Ground state of 19 particles with the Yukawa repulsion exp(−2r)/r on a ring torus

19 identical classical particles lie on the torus (ρ − 3)² + z² = 1 (ρ is the distance from the z axis). Each of the 171 pairs adds v = exp(−2r)/r, with r the straight-line distance. Enclose the lowest energy E₀ over all configurations.

Bounds are rounded outwards (lower ones down, upper ones up). Gaps come from the printed bounds.

The tangent in r² at r = 5.81 gives v ≥ 1.1304×10⁻⁵ − 2.8907×10⁻⁷r² (rounded outwards). All points lie in a ball of squared radius 16, so Σ_pairs r² ≤ 5776, and E₀ ≥ 0.0002. A regular 19-gon at ρ = 4 has the distances 1.317, 2.598, 3.808, 4.914, 5.886, 6.697, 7.326, 7.755, 7.973. Unrounded, they give v = 0.05455, 0.002134, 0.0001295, 1.098×10⁻⁵, 1.312×10⁻⁶, 2.274×10⁻⁷, 5.911×10⁻⁸, 2.368×10⁻⁸, 1.491×10⁻⁸, so E₀ ≤ 1.080.

The best of 600 numerical descents (point group C2), with its particles grouped by place on the meridian, and with distances and energies from the unrounded positions:
particles | ρ | z | azimuths φ (°) | nearest r | Σv within
4 | 2.43 to 2.88 | 0.82 to 0.99 | 51 147 245 314 | 2.02 to 2.11 | 0.0012
11 | 3.53 to 4 | −0.85 to 0.85 | 0 31 65 92 125 159 186 220 251 278 333 | 2.02 to 2.13 | 0.0459
4 | 2.43 to 2.88 | −0.99 to −0.82 | 6 103 199 297 | 2.02 to 2.11 | 0.0012
Pairs between rows add 0.0710 (1 with 2), 0.0184 (1 with 3), 0.0710 (2 with 3). The total, verified and rounded up, gives E₀ ≤ 0.2087.

Let K(x, x′) = Σ_m K_m(s, s′) cos m(φ − φ′), s being the place on the meridian. If each K_m is a positive semidefinite form in a few functions of s, then Σ_ij K, with i = j included, is a sum of squares. Subtracting it and sharing the one-body terms among the pairs gives E₀ ≥ 171 min [v − 2K(x, x′) + W(x) + W(x′)] with W = −K(x, x)/18. With functions adapted to the trial configuration above, a semidefinite program picks K at sampled positions, and the minimum is then bounded rigorously on small cells that cover all positions. Its dual, the relaxed optimum, is a pair distribution that no configuration need have. The table gives its (uncertified) particle count and mean z in zones cut midway between the rows above. Gaps are relative to 19a|v′(a)| = 0.720, with a = 2.09 the median nearest distance.
functions for m = 0, 1, … | relaxed optimum | lower bound | gap | seconds
4 2 1 1 | 0.5 at 0.92, 18.14 at −0.01, 0.36 at −0.9 | 0.030 | 25% | 6.7
4 3 3 1 1 1 | 3.17 at 0.86, 12.05 at ≈0, 3.78 at −0.74 | 0.107 | 14% | 7.5
6 5 5 3 3 2 1 1 | 4.09 at 0.77, 10.96 at ≈0, 3.95 at −0.81 | 0.1770 | 4.4% | 9.1
8 7 7 5 5 5 4 3 2 2 1 | 3.55 at 0.79, 11.8 at ≈0, 3.65 at −0.79 | 0.1999 | 1.2% | 12
10 9 9 9 9 7 7 7 5 4 3 3 2 2 1 | 3.84 at 0.86, 11.33 at ≈0, 3.83 at −0.86 | 0.2059 | 0.39% | 20

Of the best kernel's gap of 0.0028 (with shares from unrounded values), 28% is the trial's Σ_ij K, led by m = 5 (7%), m = 1 (6%) and m = 2 (4%). Passing from sampled positions to whole cells loses 13%, and the rest is pairs above the minimum.

In all, 0.2059 ≤ E₀ ≤ 0.2087, a gap of 0.39% against the tangent's 29%.